Branching on symmetry in a 2-RDM bound: 11 electrons in 7 orbitals of the ozonide ion with its O2–O3 bond stretched to 1.90 Å

The ozonide ion (O₃⁻, SMILES [O]O[O-], with its heavy atoms numbered from the left), with its O2–O3 bond stretched from 1.33 to 1.90 Å. It lies in the xy plane. Bond lengths in Å: O1–O2 1.33. We keep 11 electrons in 7 delocalized ROHF/cc-pVDZ orbitals of the doublet, named by their main parts, and freeze the other 14. Filled in the mean field: 1 = s(O1), 2 = p(O1) + σ(O2–O3), 3 = πz(O1–O2), 4 = p(O3), 5 = p(O1) − σ(O2–O3). Half filled: 6 = πz*(O1–O2). Empty: 7 = σ*(O2–O3).

H = Σ h_pq E_pq + ½ Σ (pq|rs)(E_pq E_rs − δ_qr E_ps), where E_pq = a_p†a_q + b_p†b_q, and a and b annihilate up and down electrons. Our bounds are for this finite model, defined by these rounded integrals, with h_pq = h_qp, (pq|rs) = (qp|rs) = (rs|pq) and all others zero. Repulsion integrals under 12 were replaced by their mean field. All energies are in millihartree.
h11 = −5358, h22 = −4774, h33 = −4572, h44 = −3228, h55 = −4638, h66 = −4777, h77 = −3531, h12 = −11, h17 = −2, h24 = 9, h25 = −228, h27 = −233, h36 = −253, h45 = −236, h47 = 83, h57 = 358
(11|11) = 852, (11|22) = 445, (11|33) = 399, (11|44) = 186, (11|55) = 586, (11|66) = 677, (11|77) = 217, (22|22) = 569, (22|33) = 533, (22|44) = 301, (22|55) = 507, (22|66) = 483, (22|77) = 389, (33|33) = 636, (33|44) = 253, (33|55) = 452, (33|66) = 498, (33|77) = 342, (44|44) = 749, (44|55) = 289, (44|66) = 212, (44|77) = 637, (55|55) = 550, (55|66) = 544, (55|77) = 343, (66|66) = 669, (66|77) = 263, (77|77) = 688
(12|12) = 43, (13|13) = 24, (15|15) = 94, (16|16) = 117, (23|23) = 29, (25|25) = 185, (26|26) = 17, (27|27) = 81, (35|35) = 15, (36|36) = 145, (45|45) = 24, (47|47) = 36, (56|56) = 25, (57|57) = 72
(11|12) = −13, (11|17) = 21, (11|24) = 29, (11|25) = 213, (11|36) = 171, (11|45) = 59, (11|47) = −15, (11|57) = −79, (22|24) = −15, (22|25) = −48, (22|27) = 91, (22|36) = −42, (22|45) = 36, (22|47) = −19, (22|57) = −81, (33|24) = −21, (33|25) = −63, (33|27) = 112, (33|36) = −101, (33|45) = 38, (33|47) = −20, (33|57) = −91, (44|12) = 12, (44|17) = −15, (44|25) = −87, (44|27) = −86, (44|36) = −31, (44|45) = −78, (44|47) = 28, (44|57) = 114, (55|25) = 79, (55|27) = 32, (55|36) = 53, (55|45) = 39, (55|47) = −17, (55|57) = −64, (66|17) = 12, (66|24) = 12, (66|25) = 120, (66|27) = 40, (66|36) = 103, (66|45) = 52, (66|47) = −17, (66|57) = −83, (77|17) = −14, (77|24) = −13, (77|25) = −121, (77|27) = −53, (77|36) = −60, (77|45) = −49, (77|47) = 18, (77|57) = 92
(12|15) = 62, (13|16) = 52, (14|15) = 13, (15|17) = −14, (23|35) = −12, (23|37) = 13, (23|56) = 17, (24|25) = 30, (24|27) = −15, (24|36) = 24, (25|27) = −49, (25|36) = 128, (25|45) = 22, (26|35) = 16, (27|36) = −52, (27|45) = 24, (27|47) = −13, (27|57) = −66, (45|57) = −33

We want a narrow window on the energy E of the lowest doublet. Does symmetry help more than further positivity conditions? The variational 2-RDM (two-electron reduced density matrix) lower bound, or bootstrap, is a semidefinite program. Its unknowns are the one- and two-body moments (expectation values), and it minimizes ⟨H⟩ under conditions that the true state meets. The moments that it finds, the minimizer, need not be those of any state. They can be taken real, and averaged over spin rotations and the changes of orbitals' signs that leave H unchanged. For an open shell, averaging over rotations makes the program smaller but the bound weaker. We start with the sum rules ⟨N⟩ = 11, ⟨E_pq N⟩ = 11⟨E_pq⟩ and ⟨S²⟩ = ¾, and with ⟨O†O⟩ ≥ 0 for every O that removes two electrons (the P condition), adds two (Q) or moves one (G). Our plan from the start is to branch on a symmetry. In the first step we compare that with some cheap conditions, and then we set a target for the gap. At each later step we try further conditions, going on to larger ones, up to a limit, if none gains much. We shortlist them by their results, and from that list keep the cheapest that meets the target, or else the cheapest that gains at least half as much as the best.

For orbital 1, say, n1 = E11, m1 = 2 − n1, q1 = n1 − 1, S1 is its spin, and z1, s1 and d1 project on zero, single and double occupation. A configuration lists the number of electrons in each orbital. The upper bound comes from a trial state, here the lowest doublet eigenvector, at −27098.342. Its main configurations, with their weights rounded down, are 2222210 91.6%, 2220212 1.6%, 2222111 1.4%, 2112221 1.4%, 2222012 1.1%, 2122112 1.0%. Numbers are computed in floating point unless they are called proved. Proved bounds are rounded outwards. Unproved energies and gains can be off by 1 in their last digit, as we round them so that they add up. Working uses the printed numbers, an expectation value given without working uses the unrounded moments, and a 0 may be a small number rounded.

Step 1. P, Q and G give −27114.598, which leaves a gap of 16.256. We show a few of the moments, rounded, in units of 10⁻³. We mostly pick ones that differ a lot from the trial state's, or that a test below depends on.
moment | meaning | trial state | minimizer
m4 | holes in p(O3) | 38 | 359
n7 | electrons in σ*(O2–O3) | 129 | 491
q6n7 | excess electrons in πz*(O1–O2) times electrons in σ*(O2–O3) | 23 | 191
S4·S6 | spin correlation of p(O3) and πz*(O1–O2) | −1 | −108
E75 | an electron from orbital 5 to σ*(O2–O3) | 141 | 208
E75² | a pair from orbital 5 to σ*(O2–O3) | −211 | −318
E76² | a pair from πz*(O1–O2) to σ*(O2–O3) | 0 | 104
Against the trial state, the minimizer changes the terms of H that move no electrons by +28.61. Among the others, it saves most on moving an electron from orbital 5 to σ*(O2–O3) (−25.32), then a pair from orbital 5 to σ*(O2–O3) (−7.73).

To find the numbered tests, we scan thousands of simple inequalities at the minimizer, and pick a few that it breaks, favouring short ones with a large estimated gain.

(1) An orbital that is empty or doubly occupied acts as a spin ½ (Anderson's pseudospin), which adding a pair flips. W = ¼[(n6 − 1)(n7 − 1) + (E67² + E76²)] is a product of the pseudospins of πz*(O1–O2) and σ*(O2–O3). It is ¼ or −¾ if neither is singly occupied, and otherwise 0. So W ≤ ¼(1 − s6).
⟨¼(1 − s6) − W⟩ = ⟨¼ + ¼ q6 − ¼ s6 − ¼ q6n7 − ½ E76²⟩ = 250 + ¼(154) − ¼(836) − ¼(191) − ½(104) = −20.25, which is impossible. The trial state gives 5.1. Mixing in 20.25/25.35 ≈ 80% of the trial state would repair it, so alone it can close at most that much of the gap.

Erdahl's T2 condition is ⟨O†O + OO†⟩ ≥ 0 for any sum O of products of a creator followed by two annihilators. The three-body terms cancel. T2′ extends T2 by letting each of its two squares add its own single annihilators, on any of the same orbitals, to O. Braces limit O to some orbitals. Three sets in braces give the orbitals for each of O's three factors. Doublet or quartet limits O to that spin. We can ask that a few orbitals have a positive reduced density matrix, with only the electron numbers and spins that the other orbitals can complete. Its higher moments are new unknowns, shared with any other condition on those orbitals.
A condition's cost is its number of Lagrange multipliers: one for an equation or inequality, and r(r + 1)/2 for each spin block with r rows, which makes 3724 for P, Q and G. Its least eigenvalue is that of its matrix at the current minimizer, in the moments' units, with a row for each distinct product of operators. Its gain is the rise in the bound when we add it and solve again. A density matrix has a row for each allowed state. Higher moments are chosen to make the least eigenvalue as large as possible, even where kept conditions share them.
To search for good orbitals for a type of condition, we estimate the gains of many choices, solve with up to three of the most promising, and list the best. Other candidates may just take the orbitals of a numbered test. In all we solve with 8 conditions, and list 6.
condition | cost | least eigenvalue | gain
(1) alone | 1 | – | 0.081
density matrix of {6,7} | 14 | −19 | 0.328
T2 on {1,2} | 39 | 0.02 | 0.000
density matrices of {4,5,7}, {4,6,7} and {5,6,7} | 210 | −7.6 | 6.291
quartet T2 on {2,5,7}†{2,5,6,7}{3,5,6,7} | 465 | −7.4 | 0.274
T2′ on {4,5,7} | 606 | −38 | 1.915

Now consider symmetry. Every term of H changes the number of electrons in {3,6} by an even amount, so an eigenstate can be taken to have a definite parity there, which is that of the number of singly occupied orbitals.
{3,6} is odd in the trial state, which requires −1 + s3 + s6 = 0. The minimizer has ⟨−1 + s3 + s6⟩ = −1000 + 39 + 836 = −125, which shows that it mixes in the other parity.

We can add the density matrix of such a set with both parities, or branch: solve once with only its even states and once with only its odd ones, and take the lower of the two bounds.
orbitals | both parities | even | odd | gain
{3,6} | −27114.598 | −27090.440 | −27106.759 | 7.839
As planned, we branch on {3,6}, which gains more than the best of the conditions above, though we put a low cap on their cost. Adding all of T1 instead, as defined below, would gain 0.649 at a cost of 6958. The even branch is already above the trial state, so only the odd one needs more work, and its gap is 8.417. We set a target of 1. From now on, a density matrix keeps only the states that can occur in that branch.

Step 2. The unit is now 10⁻⁴.
moment | meaning | trial state | minimizer
n7 | electrons in σ*(O2–O3) | 1288 | 3283
m4n7 | holes in p(O3) times electrons in σ*(O2–O3) | 733 | 2702
m5q6 | holes in orbital 5 times excess electrons in πz*(O1–O2) | 63 | 443
S6·S7 | spin correlation of πz*(O1–O2) and σ*(O2–O3) | −5 | −1353
E63 | an electron from πz(O1–O2) to πz*(O1–O2) | 310 | 583

T1 is like T2, but for products of three annihilators. The negative eigenvalues of the whole T1 matrix, over spin orbitals, add up to −1145 in those units, with most weight on products of the orbitals 477 (27%), 577 (13%), 377 (11%) and 566 (10%). Those of T2 add up to −6107, led by 7†67 (9%), 6†47 (8%), 7†66 (7%) and 6†67 (5%).

(2) X = n7 − m4 − q6 takes integer values, so X² ≥ X.
⟨X⟩ = ⟨n7 − m4 − q6⟩ = 3283 − 1917 − 352 = 1014
⟨X²⟩ = ⟨1 + m4 + n7 + 2 z4 − s6 + 2 d7 + 2 m4q6 − 2 m4n7 − 2 q6n7⟩ = 10000 + 1917 + 3283 + 2(157) − 9567 + 2(680) + 2(151) − 2(2702) − 2(776) = 653
⟨½X(X − 1)⟩ = ½(653) − ½(1014) = −180.5, which is impossible. The trial state gives 265.

(3) An odd number of electrons in orbitals 2, 3 and 5 leaves a net spin. With Y = m2 + m3 + m5 − 2 q6 − 1 and T = S2 − S3 + S5, Y + 2Tz is odd, so its square is at least 1, and averaging over rotations gives 3Y² + 4T² ≥ 3.
⟨Y²⟩ = ⟨5 − m2 − m3 − m5 + 4 q6 + 2 z2 + 2 z3 + 2 z5 − 4 s6 + 2 m2m3 + 2 m2m5 − 4 m2q6 + 2 m3m5 − 4 m3q6 − 4 m5q6⟩ = 50000 − 360 − 442 − 915 + 4(352) + 2(30) + 2(4) + 2(227) − 4(9567) + 2(198) + 2(131) − 4(262) + 2(127) − 4(352) − 4(443) = 8629
⟨T²⟩ = ⟨¾ s2 + ¾ s3 + ¾ s5 − 2 S2·S3 + 2 S2·S5 − 2 S3·S5⟩ = ¾(300) + ¾(433) + ¾(461) − 2(−4) + 2(−97) − 2(15) = 679.5
⟨3Y² + 4T² − 3⟩ = 3(8629) + 4(679.5) − 30000 = −1395, which is impossible. The trial state gives 1262. So alone it can close at most 1395/2657 ≈ 53% of the gap.

We solve with 12 conditions, and list 8.
condition | cost | least eigenvalue | gain
(3) alone | 1 | – | 0.375
density matrix of {4,6,7} | 44 | −98 | 1.498
T2′ on {6,7} | 81 | −244 | 0.187
density matrices of {4,5,7}, {4,6,7} and {5,6,7} | 122 | −98 | 2.098
T1 on {4,6,7}{5,6,7}{5,6,7} | 163 | −51 | 0.046
T2 on {2,3,6,7}†{3,6}{6,7} | 484 | −242 | 0.459
quartet T1 | 630 | 130 | 0.000
doublet T1 on {2,4,6}{4,5,7}{2,5,6,7} | 666 | −153 | 0.405
We keep the density matrix of {4,6,7}, and the gap falls to 6.919.

Step 3.
moment | meaning | trial state | minimizer
m4 | holes in p(O3) | 378 | 1785
n7 | electrons in σ*(O2–O3) | 1288 | 3064
S6·S7 | spin correlation of πz*(O1–O2) and σ*(O2–O3) | −5 | −948
E54 | an electron from p(O3) to orbital 5 | 75 | 385
E63 | an electron from πz(O1–O2) to πz*(O1–O2) | 310 | 702

The negative eigenvalues of T1 add up to −62, led by 477 (92%), 577 (2%), 455 (2%) and 245 (1%). Those of T2 add up to −3603, led by 5†56 (6%), 5†37 (4%), 5†57 (3%) and 2†56 (3%).

We solve with 26 conditions, and list 12.
condition | cost | least eigenvalue | gain
T2′ on {1,7} | 81 | 0 | 0.000
density matrices of {2,5,6}, {2,5,7} and {3,6,7} | 97 | – | 0.742
doublet T1 on {2,4,5,7} | 210 | −14 | 0.009
T1 on {2,4,5,7} | 220 | −14 | 0.009
T2 on {2,5,7}†{2,5}{3,6} | 378 | −131 | 0.393
T2′ on {2,5,6} | 606 | −88 | 0.121
T2 on {2,5,7}†{3,6}{2,5,7} | 837 | −151 | 0.534
T1 on {2,3,4,5,7} | 875 | −19 | 0.017
T1 on {2,3,4,5,6,7} | 2695 | −31 | 0.048
quartet T2 on {2,3,4,5,7}†{2,4,5,6,7}{3,4,5,6,7} | 2850 | −52 | 0.513
T2′ on {2,4,5,7} | 2928 | −109 | 3.347
T2 on {4,5,6,7}†{2,5,7}{2,4,5,6,7} | 4236 | −104 | 1.933
We keep T2′ on {2,4,5,7}, and the gap falls to 3.572.

Step 4.
moment | meaning | trial state | minimizer
m4 | holes in p(O3) | 378 | 1487
n7 | electrons in σ*(O2–O3) | 1288 | 2769
S6·S7 | spin correlation of πz*(O1–O2) and σ*(O2–O3) | −5 | −928
E63 | an electron from πz(O1–O2) to πz*(O1–O2) | 310 | 574
E75 | an electron from orbital 5 to σ*(O2–O3) | 1414 | 1324
Against the trial state, the minimizer changes the terms of H that move no electrons by +10.13. Among the others, it saves most on moving an electron from orbital 5 to σ*(O2–O3) (−5.08), then an electron from πz(O1–O2) to πz*(O1–O2) (−4.09), then an electron from p(O3) to orbital 5 (−3.53).

The negative eigenvalues of T1 add up to −29, led by 477 (52%), 567 (17%), 377 (8%) and 467 (8%). Those of T2 add up to −2949, led by 7†67 (7%), 5†56 (5%), 5†37 (5%) and 6†57 (4%).

A triangle inequality says that the probabilities of an occupation pattern on three spin orbitals and of its opposite have a nonnegative sum.
We solve with 7 conditions, and list 5.
condition | cost | least eigenvalue | gain
density matrices of {1,4,5}, {2,5,6}, {3,4,6} and {3,6,7} | 116 | – | 1.753
all triangle inequalities | 728 | 0.04 | 0.000
T1 on {2,3,4,5,6,7} | 2695 | −8.8 | 0.003
T2′ on {2,5,6,7} | 2928 | −111 | 0.517
T2 on {4,5,6,7}†{2,5,7}{2,4,5,6,7} | 4236 | −80 | 0.021
The last addition has cut the gain of T2 on {4,5,6,7}†{2,5,7}{2,4,5,6,7} from 1.933 to 0.021. We keep the density matrices of {1,4,5}, {2,5,6}, {3,4,6} and {3,6,7}, and the gap falls to 1.819.

Step 5.
moment | meaning | trial state | minimizer
m4 | holes in p(O3) | 378 | 876
n7 | electrons in σ*(O2–O3) | 1288 | 1958
S6·S7 | spin correlation of πz*(O1–O2) and σ*(O2–O3) | −5 | −387
E63 | an electron from πz(O1–O2) to πz*(O1–O2) | 310 | 470
E75 | an electron from orbital 5 to σ*(O2–O3) | 1414 | 1392

The whole T1 matrix has hardly any negative part. The negative eigenvalues of T2 add up to −2337, led by 5†37 (8%), 2†37 (8%), 5†56 (4%) and 3†56 (3%).

We solve with 10 conditions, and list 8.
condition | cost | least eigenvalue | gain
density matrix of {3,5,6,7} | 78 | – | 0.790
quartet T1 | 630 | 211 | 0.000
all triangle inequalities | 728 | 0.05 | 0.000
quartet T2 on {2,4,6,7}†{2,4,5,6,7}{3,4,5,6,7} | 1830 | −35 | 0.116
T2 on {2,3,5}†{3,6,7}{2,3,5,6} | 2208 | −74 | 0.212
T2′ on {2,5,6,7} | 2928 | −15 | 0.041
T2 on {2,5,7}†{2,3,5}{2,4,5,6,7} | 3747 | −74 | 0.429
all of T1 | 6958 | 3.1 | 0.000
We keep the density matrix of {3,5,6,7}, and the gap falls to 1.029.

Step 6.
moment | meaning | trial state | minimizer
m4 | holes in p(O3) | 378 | 675
n7 | electrons in σ*(O2–O3) | 1288 | 1652
S4·S6 | spin correlation of p(O3) and πz*(O1–O2) | −9 | −157
E54 | an electron from p(O3) to orbital 5 | 75 | 182
E23E65 | electrons from πz(O1–O2) to orbital 2 and from orbital 5 to πz*(O1–O2) | −27 | −60

The negative eigenvalues of T2 add up to −983, led by 5†37 (6%), 2†37 (6%), 4†46 (5%) and 5†35 (4%).

condition | cost | least eigenvalue | gain
density matrices of {2,3,5,7} and {2,5,6,7} | 264 | −3.3 | 0.333
T2 on {2,5,7}†{2,3,5}{2,4,5,6,7} | 3747 | −20 | 0.157
T2 on {2,3,4,5}†{2,4,5,7}{2,3,4,5,6,7} | 9852 | −29 | 0.429
We keep the density matrices of {2,3,5,7} and {2,5,6,7}, and the gap falls to 0.696.

That meets the target. Without branching, the same additions and the density matrix of {3,6} with both parities would leave 3.372. For comparison, the odd branch would leave 7.762 with all of T1 at a cost of 6958, or 0.103 with all of T2′ at a cost of 74781.

For the member of the multiplet with Sz = S, which S₊ annihilates, instead of the average over rotations, P, Q and G alone would cost 10675 and leave an energy gap of 13.110.

For the conditions that we kept, the Lagrange multipliers write H as a constant plus terms with nonnegative expectation values (a sum-of-squares certificate, too long to print). Rounding them and the trial state, checking in exact arithmetic and rounding the result outwards proves that the even branch is at least −27090.441, and that −27099.038 ≤ E ≤ −27098.341.
Evaluating the certificate in the trial state shows where the remaining gap is, rounded so as to add up: 0.220 in Q, 0.308 in G, 0.113 in T2′ on {2,4,5,7}, 0.002 in the density matrices of {1,4,5}, {2,5,6}, {3,4,6} and {3,6,7}, 0.017 in the density matrix of {3,5,6,7} and 0.036 in the density matrices of {2,3,5,7} and {2,5,6,7}. The other conditions have under 0.001 each.